A moment hierarchy for spins 1 on a polyhedron of 20 triangles and 6 quadrilaterals

All 18 sites have spin s = 1. H = Σ J Sᵢ·Sⱼ over 42 bonds:
J = 1 on the path 1–2–…–18, 1–3, 1–4, 1–5, 2–5, 2–6, 3–6, 3–16, 4–12, 4–18, 5–9, 6–8, 7–14, 7–15, 7–16, 8–10, 8–13, 9–11, 9–12, 10–13, 11–13, 12–18, 14–17, 14–18, 15–17, 16–18
It has 3.9×10⁸ states and 12 site symmetries. Enclose its ground-state energy E₀.

Bounds are rounded outwards (lower ones down, upper ones up). Gaps and percentages come from the printed bounds.

Luttinger–Tisza. As a matrix, J + diag(μ) ⪰ 0 for μ = 1.57 on {1,2,10,11,15,17}, 3.34 on {3,5,9,13,14,16} and 2.78 on {4,6,7,8,12,18}. Then H + ½Σ μSᵢ² is a sum of squares, and E₀ ≥ −½Σ μ s(s+1) = −½(6×1.57×2 + 6×3.34×2 + 6×2.78×2) ≥ −46.140. With s² instead, unentangled states have ⟨H⟩ ≥ −23.070.

Or split H into solvable pieces and their symmetry images, and add up the minima. S(A) sums the spins on the sites A:
  0.5 S₃·S(4,6,16) ≥ −0.5×1×(3 + 1) = −2 [6 images]
  0.25 S(1,2,3)² ≥ 0; likewise S(1,2,5)², S(9,10,11)², S(10,11,13)², S(14,15,17)² and S(15,16,17)²
  0.25 S(1,3,4)² ≥ 0 [12 images]
  0.5 S(4,12,18)² ≥ 0; likewise S(6,7,8)²
Pairs in several pieces get their full J: 2×0.5 = 1 on 1–2, 1–3, 1–4, 3–4, 3–16 (and pairs equivalent by symmetry). Subtract the squares' s(s+1) terms, 16.5×2 = 33. So E₀ ≥ −6×2 − 33 = −45. Luttinger–Tisza's optimum would make 0.5 S₃·S(4,6,16) ≈ −2.50, below its minimum.

Singlets on 1–4, 2–5, 3–16, 6–8, 7–15, 9–11, 10–13, 12–18, 14–17 give E₀ ≤ −9×2 = −18.

Matrix-product states of spin 0 keeping 10, 30, 100 and 300 multiplets (11 s) certify E₀ ≤ −29.612, −30.365, −30.537 and −30.554. From below, minimize ⟨H⟩ over moments that obey ⟨O†O⟩ ≥ 0 for O in a growing span of operators, and two commutator conditions that any ground state meets. Quadratics are Sᵢ·Sⱼ, Sᵢ×Sⱼ and the symmetric traceless tensors SᵢᵃSⱼᵇ (also with i = j). Gaps are relative to the best trial energy, −30.554:
  the identity and the 18 spins, which is Luttinger–Tisza with the best μ (20 moments, <0.1 s): E₀ ≥ −46.014, gap 51%
  + quadratics on the 42 bonds (313 moments, 0.2 s): E₀ ≥ −32.587, gap 6.7%
  + quadratics on 102 pairs within distance 2 (935 moments, 2 s): E₀ ≥ −32.068, gap 5.0%
  + quadratics on all 153 pairs (1096 moments, 4 s): E₀ ≥ −31.985, gap 4.7%
  + ⟨[H, Sᵢ·Sⱼ×Sₖ]⟩ = 0 (1096 moments, 3 s): E₀ ≥ −31.932, gap 4.5%
  + ⟨[O†, [H, O]]⟩ ≥ 0 (1096 moments, 16 s): E₀ ≥ −31.745, gap 3.9%
So −1.7637 ≤ E₀/18 ≤ −1.6974. Entanglement gains at least −23.07 + 30.554 = 7.484, and the enclosure's width, 1.191, is 16% of that.

The quadratics gain 14.029 in reaching −31.985. That bound falls to −33.521 (11% of the gain lost) without Sᵢ·Sⱼ, falls to −39.134 (51% of the gain lost) without Sᵢ×Sⱼ and falls to −31.996 (under 1% of the gain lost) without the tensors.

Uncertified mean ⟨Sᵢ·Sⱼ⟩ in the last relaxation (trial state in brackets), for 60 of the 153 pairs:
  distance 1: −1.271 (−1.480) on 3 pairs like 1–2, −0.480 (−0.306) on 12 pairs like 1–3, −0.385 (−0.483) on 6 pairs like 1–4, −1.055 (−1.085) on 12 pairs like 3–4, −0.991 (−0.990) on 3 pairs like 3–16, −0.703 (−0.592) on 6 pairs like 4–12
  distance 2: 0.776 (0.696) on 6 pairs like 1–6
  distance 3: −0.362 (−0.258) on 12 pairs like 1–7
The pieces' gap of 47% arises as the trial state's unrounded correlations give 0.5 S₃·S(4,6,16) ≈ −1.58 against −2, 0.25 S(1,2,3)² ≈ 0.45 against 0, 0.25 S(1,3,4)² ≈ 0.56 against 0 and 0.5 S(4,12,18)² ≈ 1.2 against 0.

With ⟨H⟩ at most the trial energy, quadratics and commutators certify that in any ground state ⟨Sᵢ·Sⱼ⟩, averaged over the 12 pairs like 1–3, is in [−0.95, −0.011], out of [−2, 1]. Likewise S(S+1) ≤ 7.1, so the total spin is at most 2.